Closed-form bounds for a C₁₈H₁₄ hydrocarbon with three hexagons in the Hubbard model

The molecule is C₁₈H₁₄, with the SMILES C=Cc1ccc2ccc3c(C=C)cccc3c2c1. Its 18 carbons, numbered in that order, have one π orbital each, and the 20 bonds are 1–2–…–12, 13–14–15–16–17–18, 3–18, 6–17, 9–16 and 10–13. The Hamiltonian is H = −t Σ hᵢⱼ + U Σ nᵢ↑nᵢ↓, where hᵢⱼ = Σσ (c†ᵢσ cⱼσ + h.c.) hops along a bond. Here t = 1 and U = 4, so energies are in units of t.

We bracket E₀, the lowest energy of this finite lattice model with 18 π electrons, from the bond graph and its spectrum. Working figures are rounded, while bounds come from interval arithmetic.

Bounds are rounded outwards (lower ones down, upper ones up), and working figures to the nearest. Gaps and percentages come from the printed bounds, and a percentage after “at least” is rounded down.

The graph is bipartite, with the nine atoms 1, 3, 5, 7, 9, 11, 13, 15 and 17 on one sublattice and nine on the other, so by Lieb's theorem the ground state has spin 0. Its adjacency matrix A has no zero eigenvalues, and the eigenvalues are ±x, where y = x² solves y⁹ − 20y⁸ + 162y⁷ − 694y⁶ + 1723y⁵ − 2551y⁴ + 2229y³ − 1094y² + 270y − 25 = 0. So x = 2.4771, 2.1075, 1.7069, 1.5159, 1.2602, 1.1292, 0.8136, 0.6832 and 0.4680. Dropping the repulsion gives E₀ ≥ −2Σx ≥ −24.324.

Langer and Mattis's bound splits H − 18 by spin, into two copies of Tσ + Σsᵢ(nᵢσ − ½), where Tσ is one spin's hopping and sᵢ = 2nᵢ,−σ − 1 = ±1 is conserved. With s the diagonal matrix of those signs, each is at least −½tr√(A² + 1 − (As + sA)). Changing sign on one sublattice reverses only the last term, so by concavity it can be dropped:
E₀ ≥ 18 − tr√(A² + 1) ≈ 18 − 2(2.6713 + 2.3327 + 1.9783 + 1.8160 + 1.6088 + 1.5083 + 1.2892 + 1.2111 + 1.1041) = −13.0396, and the certified bound is E₀ ≥ −13.040.

Counting closed walks avoids the eigenvalues. From tr A² = 40, Jensen's inequality gives E₀ ≥ 18 − 18√(20/9 + 1) ≥ −14.311. The graph has 20 bonds, 28 two-bond paths, 40 three-bond paths, six three-armed stars and three 6-cycles, so tr A⁴ = 2×20 + 4×28 = 152 and tr A⁶ = 2×20 + 12×28 + 6×40 + 12×6 + 12×3 = 724. The Gauss rule with these moments of y = x² has nodes at the roots of 142y² − 869y + 732, 1.0086 and 5.1112, with weights 12.6751 and 5.3249. It can only overestimate √(y + 1), whose fourth derivative is negative, so E₀ ≥ −13.128, which recovers 93% of the 1.271 that Jensen lost.

For upper bounds, let the two spins fill the negative levels of −A with opposite staggered potentials ±Δ. At Δ = 1.5, with ω = √(x² + Δ²), each eigenvalue ±x contributes −x²/ω to the hopping energy and Δ/ω to the total staggered moment.

x | eigenvalues | ω | x²/ω | Δ/ω
2.4771 | 2 | 2.8959 | 2.1189 | 0.5180
2.1075 | 2 | 2.5868 | 1.7170 | 0.5799
1.7069 | 2 | 2.2723 | 1.2822 | 0.6601
1.5159 | 2 | 2.1326 | 1.0775 | 0.7034
1.2602 | 2 | 1.9591 | 0.8106 | 0.7657
1.1292 | 2 | 1.8775 | 0.6791 | 0.7989
0.8136 | 2 | 1.7064 | 0.3879 | 0.8790
0.6832 | 2 | 1.6483 | 0.2832 | 0.9100
0.4680 | 2 | 1.5713 | 0.1394 | 0.9546

The hopping energy is −16.9916, and the moment per atom is m = 0.75218. Each atom's double occupancy is (1 − mᵢ²)/4, and uneven moments only lower the total, so this spin-density wave's repulsion is at most 18(1 − m²) ≈ 7.8161, and E₀ ≤ −9.175. A self-consistent unrestricted determinant reaches −9.227, with |n↑ − n↓| = 0.87 (1, 12), 0.77 (2, 4, 5, 7, 11, 13, 15, 18), 0.76 (8, 14), 0.68 (9, 10, 16, 17) and 0.67 (3, 6) on the atoms in brackets.

A product of singlets puts the six-electron ground state on the hexagons {3, 4, 5, 6, 17, 18} and {9, 10, 13, 14, 15, 16} (at most −3.6687 each) and the two-electron one on 1–2, 7–8 and 11–12 (2 − √8 = −0.8284 each). The other five bonds average to zero, so E₀ ≤ −9.822.

With the product of singlets, −13.040 ≤ E₀ ≤ −9.822, a gap of 33% of that state's binding energy from separate atoms. A matrix-product state of bond dimension 200 reaches −11.376, so at least 48% of that gap is on the upper side. Redoing the closed-form constructions at other U, with Δ retuned (to 0, the free determinant, for U ≤ 2), gives:

U | E₀ ≥ | ≤ spin-density wave | ≤ product of singlets | gap to the best of these
0.5 | −22.208 | −22.073 | −19.847 | 0.61%
1 | −20.348 | −19.823 | −17.886 | 2.6%
2 | −17.291 | −15.323 | −14.527 | 13%
8 | −8.431 | −4.882 | −5.512 | 53%
16 | −4.740 | −2.484 | −2.859 | 66%